Two-electron density-matrix bounds for 1,3,4-thiadiazole (C₂H₂N₂S) with C–H at 2.1 Å, (12e, 12o)

The model geometry is planar C2v, with these bond lengths in Å: C1–N1, C2–N2 1.28; each C–S 1.74; N1–N2 1.32; C1–H1, C2–H2 1.07. Angles: C2–S–C1 85°, H1–C1–S 122°. From there C1–H1 and C2–H2 are set to 2.1 Å, the pieces moving rigidly. H is the Coulomb Hamiltonian of 12 electrons in the 12 natural orbitals of a ¹A₁ CASSCF/6-31G solution, with 16 inner orbitals (9 a₁, 2 b₁, 5 b₂) kept full. This finite model is defined by its integrals in double precision, and its lower bounds say nothing about the continuum.

Orbitals (C2v labels; main atomic weights):
1 (a₁): mixed; N 2p 58%, C 2p 25%
2 (b₂): mixed; N 2p 53%, C 2p 26%
3 (b₁): π(C–N, N–N); N 2p 75%, C 2p 24%
4 (a₂): π(C–N); C 2p 62%, N 2p 38%
5 (a₁): σ(C–H); H 1s 44%, C 2p 36%
6 (b₂): σ(C–H); H 1s 49%, C 2p 38%
7 (a₁): σ*(C–H); H 1s 56%, C 2p 25%
8 (b₂): σ*(C–H); H 1s 50%, C 2p 34%
9 (b₁): π*(C–N, C–S); C 2p 64%, N 2p 25%
10 (a₂): π*(C–N, N–N); N 2p 62%, C 2p 38%
11 (a₁): σ*(C–N); C 2p 31%, N 2p 24%, C 2s 19%
12 (b₂): σ*(C–N); N 2p 35%, C 2p 28%, C 2s 22%

The determinant Φ with occupations |222222000000⟩ lies at −582.6986 hartree. E is H's lowest singlet eigenvalue, in millihartree (mEh) from there, and −E will be called the correlation energy. How closely does each positivity condition bound E, and what does it forbid?

Energy bounds are rounded outwards (lower ones down, upper ones up). The gaps and percentages that follow come from the printed numbers, and are rounded down where marked ≥.

⟨H⟩ is linear in the one- and two-electron density matrices (the moments), so its minimum under conditions that every state obeys is a lower bound, here certified in interval arithmetic. The minimizing moments are called the optimum. With annihilators a, occupations n = a†a and their total N, ⟨B†B⟩ ≥ 0 for any linear combination B of monomials aa (D), a†a† (Q) or a†a (G). For aaa (T1) or a†aa (T2), the three-electron terms cancel in ⟨B†B + BB†⟩ ≥ 0. The moments are spin-invariant, and obey the sum rules ⟨X(N − 12)⟩ = ⟨XS_z⟩ = 0 for X = 1 or a†a. So the 12 electrons form 21 singlet and 45 triplet pairs, as do the 12 holes. The 1,446 distinct moments fill blocks of these sizes.
operators | A₁ | A₂ | B₁ | B₂
D, Q, spin 0 | 26 | 16 | 16 | 20
D, Q, spin 1 | 14 | 16 | 16 | 20
G, spin 0 | 40 | 32 | 32 | 40
G, spin 1 | 40 | 32 | 32 | 40
T1, spin 1/2 | 148 | 138 | 138 | 148
T1, spin 3/2 | 52 | 58 | 58 | 52
T2, spin 1/2 | 448 | 416 | 416 | 448
T2, spin 3/2 | 200 | 196 | 196 | 200

H couples Φ by V = 179 mEh to a function with occupations |222211110000⟩ that lies Δ = 891 above it, so those two alone reach about Δ/2 − √(V² + Δ²/4) = −35. Full CI (57,008 ¹A₁ functions) gives a state Ψ with the leading weights |222222000000⟩ 0.675, |222211110000⟩ 0.10, |222220200000⟩ 0.031, |222220020000⟩ 0.025, |222202200000⟩ 0.024, |222202020000⟩ 0.021 and occupations 1.980, 1.978, 1.938, 1.897, 1.745, 1.721, 0.277, 0.258, 0.092, 0.072, 0.021, 0.021. Ψ proves E ≤ −284.273 and is numerically exact, so a lower bound's gap to that is its own slack. Among cheaper upper bounds, CISD (193 functions) gives −230, CISDT (1,523 functions) gives −231 and CISDTQ (7,174 functions) gives −278.3.

In the ladder, Pauli caps each spin orbital at one electron. An eigenvalue is the least value of a condition's mean square over B with coefficients of norm 1, and the last column has those below −10⁻⁵ of the next two conditions, at each optimum.
conditions | E ≥ | gap | gap over −E | seconds | eigenvalues
D | −10888 | 10603.727 | 3730% | 0.9 | Q −4.9, G −29
D+Pauli | −7796 | 7511.727 | 2642% | 1.0 | Q −1.0, G −9.7
DQ | −4482 | 4197.727 | 1477% | 1.0 | G −5.0, T1 −0.50
DG | −319.8 | 35.527 | 12% | 1.2 | Q −0.075, T1 −0.076
DQG | −314.4 | 30.127 | 11% | 1.7 | T1 −0.021, T2 −0.031
DQG+T1 | −296.02 | 11.747 | 4.1% | 4.9 | T2 −0.0089
DQG+T2 | −285.797 | 1.524 | 0.54% | 48 | T1 −0.00003
DQG+T1+T2 | −285.794 | 1.521 | 0.54% | 53 | –

D alone lets orbital 1 [mixed] hold 5.52 electrons, and Pauli closes 29% of the D gap.

The D+Pauli optimum violates Q, for example on orbitals 1 [mixed] and 4 [π(C–N)]. For B = a†₁↑a†₄↑, B†B = (1−n₁↑)(1−n₄↑) = 1 − n₁↑ − n₄↑ + n₁↑n₄↑ has the mean 0.001 in Ψ, but −0.864 in that optimum. In all, Q closes 44% of the D+Pauli gap. Imposing this inequality alone gives E ≥ −7759, or 1.1% of the gain from Q. All of Q on these 2 orbitals gives E ≥ −7744, or 1.6% of that gain.

The DQ optimum violates G, for example on orbitals 3 [π(C–N, N–N)], 4 [π(C–N)], 9 [π*(C–N, C–S)] and 10 [π*(C–N, N–N)]. Take B₁ = a†₄↑a₁₀↓ and B₂ = a†₃↑a₉↓.
rounded mean of | Ψ | DQ
B₁†B₁ = (1−n₄↑)n₁₀↓ = n₁₀↓ − n₄↑n₁₀↓ | 0.013 | −0.404
B₂†B₂ = (1−n₃↑)n₉↓ = n₉↓ − n₃↑n₉↓ | 0.009 | −0.405
B₁†B₂ = a†₁₀↓a₄↑a†₃↑a₉↓ = −a†₃↑a†₁₀↓a₉↓a₄↑ | −0.009 | −1.531
The last column's −0.405 for B₂ is already impossible, and the cross term makes it worse. For B = B₁ + B₂, ⟨B†B⟩ = −0.404 − 0.405 − 2×1.531 = −3.871, against 0.004 in Ψ. In all, G closes 99.3% of the DQ gap. Imposing this 2×2 block alone gives E ≥ −4474, or 0.2% of the gain from G. All of G on these 4 orbitals gives E ≥ −4460, or 0.5% of that gain.

The DG optimum violates Q, for example on orbitals 2 [mixed], 5, 6 [σ(C–H)] and 7, 8 [σ*(C–H)]. Take B₁ = a†₆↑a†₈↓, B₂ = a†₅↑a†₇↓ and B₃ = a†₂↑a†₂↓.
rounded mean of | Ψ | DG
B₁†B₁ = (1−n₆↑)(1−n₈↓) = 1 − n₆↑ − n₈↓ + n₆↑n₈↓ | 0.067 | 0.059
B₂†B₂ = (1−n₅↑)(1−n₇↓) = 1 − n₅↑ − n₇↓ + n₅↑n₇↓ | 0.056 | 0.048
B₃†B₃ = (1−n₂↑)(1−n₂↓) = 1 − n₂↑ − n₂↓ + n₂↑n₂↓ | 0.003 | 0.005
B₁†B₂ = a₈↓a₆↑a†₅↑a†₇↓ = a†₅↑a†₇↓a₈↓a₆↑ | 0.059 | 0.053
B₁†B₃ = a₈↓a₆↑a†₂↑a†₂↓ = a†₂↑a†₂↓a₈↓a₆↑ | 0.000 | −0.015
B₂†B₃ = a₇↓a₅↑a†₂↑a†₂↓ = a†₂↑a†₂↓a₇↓a₅↑ | 0.000 | 0.009
For B = B₁ − B₂ + B₃, the last column gives ⟨B†B⟩ = 0.059 + 0.048 + 0.005 − 2×0.053 − 2×0.015 − 2×0.009 = −0.042, against 0.008 in Ψ. In all, Q closes 15% of the DG gap. Imposing this 3×3 block alone gains next to nothing. All of Q on these 5 orbitals gives E ≥ −319.4, or 7.4% of the gain from Q.

The DQG optimum violates T1, for example on orbitals 3 [π(C–N, N–N)], 4 [π(C–N)] and 10 [π*(C–N, N–N)]. For B = a₁₀↑a₄↑a₃↑ (braces are anticommutators), {B†, B} = n₃↑n₄↑n₁₀↑ + (1−n₃↑)(1−n₄↑)(1−n₁₀↑) = 1 − n₃↑ − n₄↑ − n₁₀↑ + n₃↑n₄↑ + n₃↑n₁₀↑ + n₄↑n₁₀↑ has the mean 0.002 in Ψ, but −0.010 in that optimum. In all, T1 closes 61% of the DQG gap. Imposing this inequality alone gives E ≥ −313.7, or 3.8% of the gain from T1. All of T1 on these 3 orbitals gives E ≥ −313.7, or 3.8% of that gain.

The DQG optimum violates T2, for example on orbitals 3 [π(C–N, N–N)], 4 [π(C–N)], 9 [π*(C–N, C–S)] and 10 [π*(C–N, N–N)]. Take B₁ = a†₉↓a₁₀↑a₃↑ and B₂ = a†₃↓a₄↑a₃↑.
rounded mean of | Ψ | DQG
{B₁†, B₁} = n₃↑(1−n₉↓)n₁₀↑ + (1−n₃↑)n₉↓(1−n₁₀↑) = n₉↓ − n₃↑n₉↓ + n₃↑n₁₀↑ − n₉↓n₁₀↑ | 0.016 | −0.001
{B₂†, B₂} = n₃↑(1−n₃↓)n₄↑ + (1−n₃↑)n₃↓(1−n₄↑) | 0.008 | −0.001
{B₁†, B₂} = [n₃↑ + (1−n₃↑)]a†₃↓a†₁₀↑a₉↓a₄↑ = a†₃↓a†₁₀↑a₉↓a₄↑ | 0.006 | 0.006
The last column's −0.001 for B₁ is already impossible, and the cross term makes it worse. For B = B₁ − B₂, ⟨B†B + BB†⟩ = −0.001 − 0.001 − 2×0.006 = −0.014, against 0.012 in Ψ. In all, T2 closes 95% of the DQG gap. Imposing this 2×2 block alone gives E ≥ −314.1, or 1.0% of the gain from T2. All of T2 on these 4 orbitals gives E ≥ −313.1, or 4.5% of that gain.

T2 closes 87% of the DQG+T1 gap. Its eigenvalue −0.0089 at that optimum belongs to B = 0.50 a†₉↑a₁₀↑a₄↑ + 0.34 a†₉↓a₁₀↓a₄↑ + 0.22 a†₃↓a₄↓a₄↑ − 0.19 n₁₀↓a₃↑ + 0.18 a†₁₀↑a₉↑a₄↑ + …

The optima's moments, here and above, are uncertified. In this selection, n with no arrow counts both spins, and S is an orbital's spin.
rounded mean of | Ψ | DQG+T1+T2 | DQG+T1 | DQG | DQ
n₁ | 1.980 | 1.980 | 1.979 | 1.977 | 1.000
n₂ | 1.978 | 1.977 | 1.973 | 1.974 | 1.000
n₃ | 1.938 | 1.937 | 1.934 | 1.926 | 1.000
n₄ | 1.897 | 1.893 | 1.879 | 1.854 | 1.000
n₅ | 1.745 | 1.745 | 1.744 | 1.744 | 1.000
n₆ | 1.721 | 1.719 | 1.713 | 1.705 | 1.000
n₇ | 0.277 | 0.279 | 0.291 | 0.302 | 1.000
n₈ | 0.258 | 0.258 | 0.259 | 0.265 | 1.000
n₉ | 0.092 | 0.096 | 0.108 | 0.122 | 1.000
n₁₀ | 0.072 | 0.074 | 0.075 | 0.083 | 1.000
n₁₁ | 0.021 | 0.021 | 0.022 | 0.025 | 1.000
n₁₂ | 0.021 | 0.021 | 0.022 | 0.024 | 1.000
a†₇↑a†₇↓a₆↓a₆↑ | −0.180 | −0.181 | −0.191 | −0.200 | 0.000
a†₈↑a†₈↓a₆↓a₆↑ | −0.166 | −0.165 | −0.164 | −0.178 | 0.000
a†₇↑a†₇↓a₅↓a₅↑ | −0.163 | −0.162 | −0.153 | −0.160 | 0.000
S₅·S₆ | −0.082 | −0.082 | −0.076 | −0.070 | 0.000
S₇·S₈ | −0.082 | −0.082 | −0.076 | −0.069 | 0.227

So −285.794 ≤ E ≤ −284.273. CISD provably holds at least 230/314.4 ≥ 73.1% of the correlation energy by DQG, and 230/285.794 ≥ 80.4% by DQG+T1+T2.